Cluster expansion of a lattice gas on the triangular bilayer: how to share the energy among clusters

The infinite triangular bilayer consists of the integer points (x, y, z) with z = 0 or 1, with metric R² = x² + xy + y² + z². Each site has an occupation n = 0 or 1, and H = Σ V nᵢnⱼ + Σ W nᵢnⱼnₖ + Σ Y nᵢnⱼnₖnₗ − Σ μ nᵢ, counting each pair once, with couplings labelled by symmetry class. W acts on every image of the equilateral triangle (0,0,0), (1,0,0), (0,1,0) (2 per site). Y acts on every image of the square (0,0,0), (1,0,0), (0,0,1), (1,0,1) (3/2 per site).

class | R² | example | pairs per site
1 | 1 | (0,0,0) to (1,0,0), Δz = 0 | 3
1′ | 1 | (0,0,0) to (0,0,1), Δz = ±1 | 1/2

Bound the ground-state energy per site, E₀, for (V₁, V₁′, W, Y, μ) = (10, −2, −1, 3, 5), (3, −3, 2, −1, 18) and (6, 2, 2, 1, 5).

With spatial averages θ = ⟨n⟩, P = ⟨nᵢnⱼ⟩, T = ⟨nᵢnⱼnₖ⟩ and U = ⟨nᵢnⱼnₖnₗ⟩, the energy per site is E = 3V₁P₁ + (1/2)V₁′P₁′ + 2WT + (3/2)YU − μθ. If a cluster's energy ε averages to E over its symmetry images, then E₀ ≥ min ε. Equal shares divide each coefficient by the number of such terms in the cluster. Optimized shares, from a linear program, move weight between terms that are congruent under the lattice's symmetries. Consistent marginals also allow differences of congruent products that are not in H, which average to zero too. Every bound is checked exactly on all states. The clusters need not be nested, and a site's letter also stands for its value.

sites | cluster | terms in θ, P₁, P₁′, T, U | states up to symmetry
6 | a (0,0,0), b (1,0,0), c (0,1,0), d (0,0,1), e (1,0,1), f (0,1,1) | 6, 6, 3, 2, 3 | 13
8 | a (0,0,0), b (1,0,0), c (0,1,0), d (1,1,0), e (0,0,1), f (1,0,1), g (0,1,1), k (1,1,1) | 8, 10, 4, 4, 5 | 58
10 | a (0,0,0), b (1,0,0), c (2,0,0), d (0,1,0), e (1,1,0), f (0,0,1), g (1,0,1), k (2,0,1), l (0,1,1), m (1,1,1) | 10, 14, 5, 6, 7 | 288
14 | a (1,0,0), b (2,0,0), c (0,1,0), d (1,1,0), e (2,1,0), f (0,2,0), g (1,2,0), k (1,0,1), l (2,0,1), m (0,1,1), o (1,1,1), p (2,1,1), r (0,2,1), s (1,2,1) | 14, 24, 7, 12, 12 | 904

The 6-site cluster can be checked by hand. The table below lists its states up to symmetry, with their sums of the terms in θ, P₁, P₁′, T, U, and their energies.
For (10, −2, −1, 3, 5), equal shares for (θ, P₁, P₁′, T, U) are (−5/6, 5, −1/3, −1, 3/2), which gives ε₁ ≥ −2.
For (3, −3, 2, −1, 18), equal shares are (−3, 3/2, −1/2, 2, −1/2), which gives ε₂ ≥ −21/2.
For (6, 2, 2, 1, 5), equal shares are (−5/6, 3, 1/3, 2, 1/2), which gives ε₃ ≥ −5/3.

abcdef | sums of its terms | 6ε₁ | 2ε₂ | 6ε₃
000000 | 0, 0, 0, 0, 0 | 0 | 0 | 0
000001 | 1, 0, 0, 0, 0 | −5 | −6 | −5
000011 | 2, 1, 0, 0, 0 | 20 | −9 | 8
000111 | 3, 3, 0, 1, 0 | 69 | −5 | 51
001001 | 2, 0, 1, 0, 0 | −12 | −13 | −8
001010 | 2, 0, 0, 0, 0 | −10 | −12 | −10
001011 | 3, 1, 1, 0, 0 | 13 | −16 | 5
001110 | 3, 1, 0, 0, 0 | 15 | −15 | 3
001111 | 4, 3, 1, 1, 0 | 62 | −12 | 48
011011 | 4, 2, 2, 0, 1 | 45 | −21 | 23
011101 | 4, 2, 1, 0, 0 | 38 | −19 | 18
011111 | 5, 4, 2, 1, 1 | 94 | −17 | 66
111111 | 6, 6, 3, 2, 3 | 159 | −16 | 117

For (10, −2, −1, 3, 5), take particles only where x − y ≡ 0 mod 3 (6-site cell). Its moments (θ, P₁, P₁′, T, U) are (1/3, 0, 1/3, 0, 0), so E₀ ≤ −2. The table gives a lowest state of each cluster under equal shares, and its lower bounds. Gaps, in brackets, are relative to the ordering energy (a uniformly random configuration’s energy minus this one’s), 153/32 + 2 = 217/32. Consistent marginals gain nothing over optimized shares on these clusters. An entry “same” repeats the bound to its left.

sites | lowest state | equal | optimized
6 | 001001 | −2 | same
8 | 10011001 | −3 (15%) | −2
10 | 0011000110 | −12/5 (5.9%) | −2
14 | 01100010110001 | −18/7 (8.4%) | −2

So E₀ = −2. On 8 sites equal shares pick 10011001, which, averaged over the cluster's symmetries, gives ⟨bf⟩ = 0 but ⟨ae⟩ = 1, although these are congruent.

For (3, −3, 2, −1, 18), take vacancies only where x − y ≡ 0 mod 3 (6-site cell). Its moments are (2/3, 1/3, 2/3, 0, 1/3), so E₀ ≤ −21/2. Gaps, in brackets, are relative to the ordering energy, −215/32 + 21/2 = 121/32. Consistent marginals gain nothing over optimized shares on these clusters.

sites | lowest state | equal | optimized
6 | 011011 | −21/2 | same
8 | 10111011 | −93/8 (30%) | −21/2
10 | 1011110111 | −867/70 (50%) | −21/2
14 | 11101111110111 | −363/28 (65%) | −21/2

So E₀ = −21/2.

For (6, 2, 2, 1, 5), take particles only where x − y + z ≡ 0 mod 3 (6-site cell). Its moments are (1/3, 0, 0, 0, 0), so E₀ ≤ −5/3. Gaps, in brackets, are relative to the ordering energy, 91/32 + 5/3 = 433/96. Consistent marginals gain nothing over optimized shares on these clusters.

sites | lowest state | equal | optimized
6 | 001010 | −5/3 | same
8 | 10011001 | −2 (7.4%) | −5/3
10 | 0011010001 | −2 (7.4%) | −5/3
14 | 01100011000110 | −15/7 (11%) | −5/3

So E₀ = −5/3. On 8 sites equal shares pick 10011001, which gives ⟨b⟩ = 0 but ⟨a⟩ = 1.

The linear programs for the two largest clusters took 0.1 s on 10 sites and 0.4 s on 14 sites.